Three qubits on a triangle with YY coupling, and one mode with transverse coupling

With Pauli matrices X, Y, Z and an untruncated oscillator a, in units of a's quantum,
H = 1.5(Z₁ + Z₂ + Z₃) + Y₁Y₂ + Y₁Y₃ + Y₂Y₃ + a†a + (X₁ + X₂ + X₃)(a + a†).
Bound the ground energy E from below, by sums of squares and by constraints on the ground state's moments.

Bounds are rounded outwards (lower ones down, upper ones up). Gaps and percentages come from the printed numbers, unless stated otherwise.

H is real and commutes with Z₁Z₂Z₃(−1)^(a†a) and permutations of the qubits. A Ritz state with up to 30 quanta gives E ≤ −9.69670, which is S ≈ 4.84 below the uncoupled level at −4.859. Dropping the square A†A with A = X₁ + X₂ + X₃ + a leaves −3 + 1.5(Z₁ + Z₂ + Z₃) − 2(X₁X₂ + X₁X₃ + X₂X₃) + Y₁Y₂ + Y₁Y₃ + Y₂Y₃, so E ≥ −11.0678, a gap of 0.28 S.

Any other squares A†A may be dropped too, if what remains acts on the qubits alone. Letting A combine a, a† and qubit operators of the same symmetry gives −9.8512, closing 89% of that gap. Further terms in A, the best pair first, with the runners-up in brackets:
(X₁X₂a + X₁X₃a + X₂X₃a) and (X₁X₂a† + X₁X₃a† + X₂X₃a†): −9.7234, 98% closed (in their place, the pair with (Z₁Z₂a + Z₁Z₃a + Z₂Z₃a) would reach about −9.7364 and that with Z₁Z₂Z₃a −9.7555).
(Y₁Y₂a + Y₁Y₃a + Y₂Y₃a) and (Y₁Y₂a† + Y₁Y₃a† + Y₂Y₃a†): −9.7158, 99% closed (in their place, the pair with (Z₁Z₂a + Z₁Z₃a + Z₂Z₃a) would reach about −9.7158 and that with Z₁Z₂Z₃a −9.7180).

Pruned and rounded, such a certificate is H = R + Σ Qᵢⱼvᵢ†vⱼ, with Q positive semidefinite and given by its lower triangle:
v = (X₁ + X₂ + X₃, i(Y₁ + Y₂ + Y₃), i(Y₁Z₂ + Z₁Y₂ + Y₁Z₃ + Z₁Y₃ + Y₂Z₃ + Z₂Y₃), X₁X₂X₃, X₁Z₂Z₃ + Z₁X₂Z₃ + Z₁Z₂X₃, iY₁Y₂Y₃, a, a†),
Q = [1.052; −0.183, 0.153; 0.06, −0.05, 0.018; −0.2, −0.271, 0.089, 0.82; 0.076, 0.103, −0.034, −0.311, 0.119; −0.007, 0.006, −0.002, −0.01, 0.004, 0.001; 0.955, −0.124, 0.041, −0.289, 0.11, −0.005, 0.884; 0.045, −0.124, 0.041, 0.289, −0.11, −0.005, 0, 0.116].
Expanding reproduces H's terms with oscillators, here up to adjoints and relabelling:
X₁a: 0.955 + 0.045 = 1
a†a: 0.884 + 0.116 = 1
iY₁a: 0.124 − 0.124 = 0
iY₁Z₂a: −0.041 + 0.041 = 0
X₁X₂X₃a: −0.289 + 0.289 = 0
X₁Z₂Z₃a: 0.11 − 0.11 = 0
iY₁Y₂Y₃a: 0.005 − 0.005 = 0
What remains is R = −5.017 + 1.334(Z₁ + Z₂ + Z₃) − 1.604(X₁X₂ + X₁X₃ + X₂X₃) − 0.454(Y₁Y₂ + Y₁Y₃ + Y₂Y₃) − 0.084(Z₁Z₂ + Z₁Z₃ + Z₂Z₃) − 0.962(X₁X₂Z₃ + X₁Z₂X₃ + Z₁X₂X₃) + 0.186(Y₁Y₂Z₃ + Y₁Z₂Y₃ + Z₁Y₂Y₃) + 0.638Z₁Z₂Z₃, whose lowest eigenvalue gives E ≥ −9.911. This short version closes 84% of the first gap.

Allowing every A that is linear in the oscillator is the same as minimizing ⟨H⟩ over moments of degree 2 with all ⟨A†A⟩ ≥ 0, and gives −9.7122. An eigenstate also has ⟨[H, O]⟩ = 0, which that optimum violates. Of the most violated cases, these four gain most, with shares from unrounded bounds:
[H, X₁Z₂a] = −Z₂ − iX₁Y₂ − X₁Z₂X₃ − X₁Z₂a + 3iY₁Z₂a + 2i(X₁X₂Y₃a − Z₁Z₂Y₃a) − 2i(X₁Y₂a² + X₁Y₂a†a) has the mean −0.40. Imposed alone, it closes 54% of what is left.
[H, X₁Z₂Z₃a] = −Z₂Z₃ − i(X₁Y₂Z₃ + X₁Z₂Y₃) − X₁Z₂Z₃a + 3iY₁Z₂Z₃a − 2i(X₁Y₂Z₃a² + X₁Y₂Z₃a†a + X₁Z₂Y₃a² + X₁Z₂Y₃a†a) has the mean 0.45. Imposed alone, it closes 41% of what is left.
[H, X₁X₂a²] = −2(X₁a + X₂a) − 2X₁X₂X₃a − 2X₁X₂a² + 3i(X₁Y₂a² + Y₁X₂a²) − 2i(X₁Z₂Y₃a² + Z₁X₂Y₃a²) has the mean 0.88. Imposed alone, it closes 29% of what is left.
[H, X₁Y₂Y₃a] = −Y₂Y₃ + i(X₁Y₂Z₃ + X₁Z₂Y₃) − 2i(Z₁Y₂a + Z₁Y₃a) − 3i(X₁X₂Y₃a + X₁Y₂X₃a − Y₁Y₂Y₃a) − X₁Y₂Y₃a + 2i(X₁Y₂Z₃a² + X₁Y₂Z₃a†a + X₁Z₂Y₃a² + X₁Z₂Y₃a†a) has the mean −0.35. Imposed alone, it closes 27% of what is left.
A ground state has ⟨O†[H, O]⟩ ≥ 0 as well, since O cannot lower its energy. One case limits the fourth moment:
O = a²: ⟨2(X₁a†²a + X₂a†²a + X₃a†²a) + 2a†²a²⟩ ≤ 0.

In the table O runs over the products whose commutator fits the degree, and ⟨Oᵢ†[H, Oⱼ]⟩ is a positive matrix. A row keeps the bound from a subset of its constraints if that came out higher.
constraints | moments | lower bound | gap/S | time
degree 2: squares | 35 | −9.7122 | 0.0032 | 20 ms
and [H, O] | 35 | −9.6980 | 2.7e-4 | 20 ms
and O†[H, O] | 35 | −9.6980* | 2.7e-4 | 0.1 s
degree 4: squares alone | 83 | −9.7122 | 0.0032 | 0.1 s
and O†[H, O] for O = a² | 83 | −9.7003 | 7.4e-4 | 80 ms
and [H, O] | 83 | −9.69702 | 6.6e-5 | 90 ms
and O†[H, O] | 83 | −9.69702* | 6.6e-5 | 1 s
*Proved, but the solver was too inaccurate to tell whether these constraints give more.
Squares of degree 4 alone gain nothing, as their quartic terms cannot cancel. The solver's residuals are bounded with the ground state's ‖aᵏψ‖ ≤ 3ᵏ, which follows from taking those powers for O. Maximizing ⟨H⟩ under the last row's constraints gives E ≤ −9.645 with no trial state.

With ⟨H⟩ held below the Ritz bound, the sixth row encloses these moments of the equal mixture of ground states:
moment | first row's optimum (uncertified) | proved
⟨Z₁⟩ | −0.260 | [−0.2580, −0.2571]
⟨Y₁Y₂⟩ | −0.082 | [−0.0757, −0.0754]
⟨X₁a⟩ | −2.753 | [−2.766, −2.760]
⟨a²⟩ | 8.260 | [8.28, 8.30]
⟨a†a⟩ | 8.226 | [8.25, 8.28]